Lower bounds from smaller clusters, for charges (−2, +2, +1, −1, −1) of masses (10, 5, 1.5, 1, 1)

Five point charges move in continuous three-dimensional space, with H = Σ pᵢ²/2mᵢ + Σᵢ<ⱼ qᵢqⱼ/rᵢⱼ and ħ = 1. Particles 1 to 5 have charges −2, +2, +1, −1, −1 and masses 10, 5, 1.5, 1, 1. E is the bottom of the spectrum, at zero total momentum, with identical particles symmetric in space. Labels such as 12 name groups of particles. Bound E by splitting H.

Bounds are rounded outwards (lower ones down, upper ones up). Gaps, and percentages of them, come from the printed numbers.

If H is split into pieces, E is at least the sum of their ground energies. An attraction −g/r with kinetic energy νk²/2, where the momentum k is conjugate to the separation, has the ground energy −g²/(2ν). An isolated pair has ν = 1/mᵢ + 1/mⱼ:
attracting pairs | g | ν | energy alone
12 | 4 | 0.3 | −80/3
13 | 2 | 23/30 | −60/23
24, 25 | 2 | 1.2 | −5/3
34, 35 | 1 | 5/3 | −0.3

Drop the repulsions (14, 15, 23, 45) and divide each particle's kinetic energy equally among its attractions. Rounded down, the pairs get ν₁₂ = 0.1166; ν₁₃ = 0.2722; ν₂₄ = ν₂₅ = 17/30; ν₃₄ = ν₃₅ = 13/18, so E ≥ −½[16/0.1166 + 4/0.2722 + 2 × 4/(17/30) + 2 × 1/(13/18)] ≥ −84.402. Better, particle 1 gives all to 12; 2 gives all to 12; 3 gives all to 13; 4 gives 0.67 to 24 and 0.33 to 34; 5 gives 0.67 to 25 and 0.33 to 35. Then ν₁₂ = 0.3; ν₁₃ = 2/3; ν₂₄ = ν₂₅ = 0.67; ν₃₄ = ν₃₅ = 0.33, and E ≥ −½[16/0.3 + 4/(2/3) + 2 × 4/0.67 + 2 × 1/0.33] ≥ −38.668.

At zero total momentum p₁ can be eliminated, and any combination Σcₙpₙ with cⱼ − cᵢ = 1 (and c₁ = 0) is conjugate to the separation of i and j. A semidefinite program picks
k₁₂ = p₂ + 0.308p₃ + 0.382p₄ + 0.382p₅, ν₁₂ = 0.298
k₁₃ = 0.018p₂ + p₃ + 0.164p₄ + 0.164p₅, ν₁₃ = 0.619
k₂₄ = −0.019p₂ + 0.078p₃ + 0.981p₄ + 0.036p₅, ν₂₄ = 0.848
k₂₅ = −0.019p₂ + 0.078p₃ + 0.036p₄ + 0.981p₅, ν₂₅ = 0.848
k₃₄ = 0.002p₂ − 0.33p₃ + 0.67p₄ − 0.03p₅, ν₃₄ = 0.493
k₃₅ = 0.002p₂ − 0.33p₃ − 0.03p₄ + 0.67p₅, ν₃₅ = 0.493
To three decimals, Σνk² is 0.299p₂² + 0.765p₃² + 1.099p₄² + 1.099p₅² + 0.2p₂·p₃ + 0.2p₂·p₄ + 0.2p₂·p₅ + 0.199p₃·p₄ + 0.199p₃·p₅ + 0.2p₄·p₅, and twice the kinetic energy is 0.3p₂² + 0.767p₃² + 1.1p₄² + 1.1p₅² + 0.2p₂·p₃ + 0.2p₂·p₄ + 0.2p₂·p₅ + 0.2p₃·p₄ + 0.2p₃·p₅ + 0.2p₄·p₅. Unrounded, the latter minus the former is positive semidefinite. So E ≥ −½[16/0.298 + 4/0.619 + 2 × 4/0.848 + 2 × 1/0.493] ≥ −36.823.

A triple can also keep part of a repulsion. Each takes a positive part of the kinetic form, which fixes its three ν (rounded here, with their shares of the isolated values; the rest of each is spent in triples that lack that pair). Its energy is at least inf (hφ)/φ for its Hamiltonian h and any φ > 0 (Barta). Here log φ is a polynomial of 255 terms in compactified distances, and Bernstein expansions verify the infimum. With optimized shares:
123: potential −1.24/r₁₂ − 2/r₁₃ + 2/r₂₃, with ν₁₂ = 0.09300 (31%), ν₁₃ = 0.24199 (32%), ν₂₃ = 0.06799 (7.8%). Its pair 12 alone would have −8.267, and the triple is above −8.3283.
124 (and likewise 125): potential −1.38/r₁₂ − 2/r₂₄ + 2/r₁₄, with ν₁₂ = 0.1035 (35%), ν₂₄ = 0.2182 (18%), ν₁₄ = 0.0775 (7.0%). Its pair 12 alone would have −9.200, and the triple is above −9.2799.
345: potential −1/r₃₄ − 1/r₃₅ + 1/r₄₅, with ν₃₄ = 1.666 (99.96%), ν₃₅ = 1.666 (99.96%), ν₄₅ = 1.999 (99.95%). Its pair 34 alone would have −0.3001, and the triple is above −0.3156.
No attraction goes to 245, 134, 135, 234 or 235. So E ≥ −8.3283 − 2 × 9.2799 − 0.3156 ≥ −27.204.

From above, the separately calculated fragments 345 + 12 give E ≤ −26.980, which 300 correlated Gaussians don't improve. Relative to that energy:
pieces | E ≥ | gap | seconds
pairs, equal shares | −84.402 | 213% | –
pairs, tuned shares | −38.668 | 43% | –
pairs, mixed momenta | −36.823 | 36% | 0.04
triples | −27.204 | 0.83% | 62
Thus −27.204 ≤ E ≤ −26.980, from the row for triples. Triples close 98% of the gap that pairs leave.

The rest is uncertified. The triples' own trial energies add up to −26.980, so all of their gap could come from bounding them, and not from the splitting. With the repulsions dropped, the best triples would give about −36.4. The last column is the loss, relative to |E|, of the best splitting without that triple and its copies.
triple | loss without it
123 | 9.9%
124 (×2) | 12%
345 | 1.2%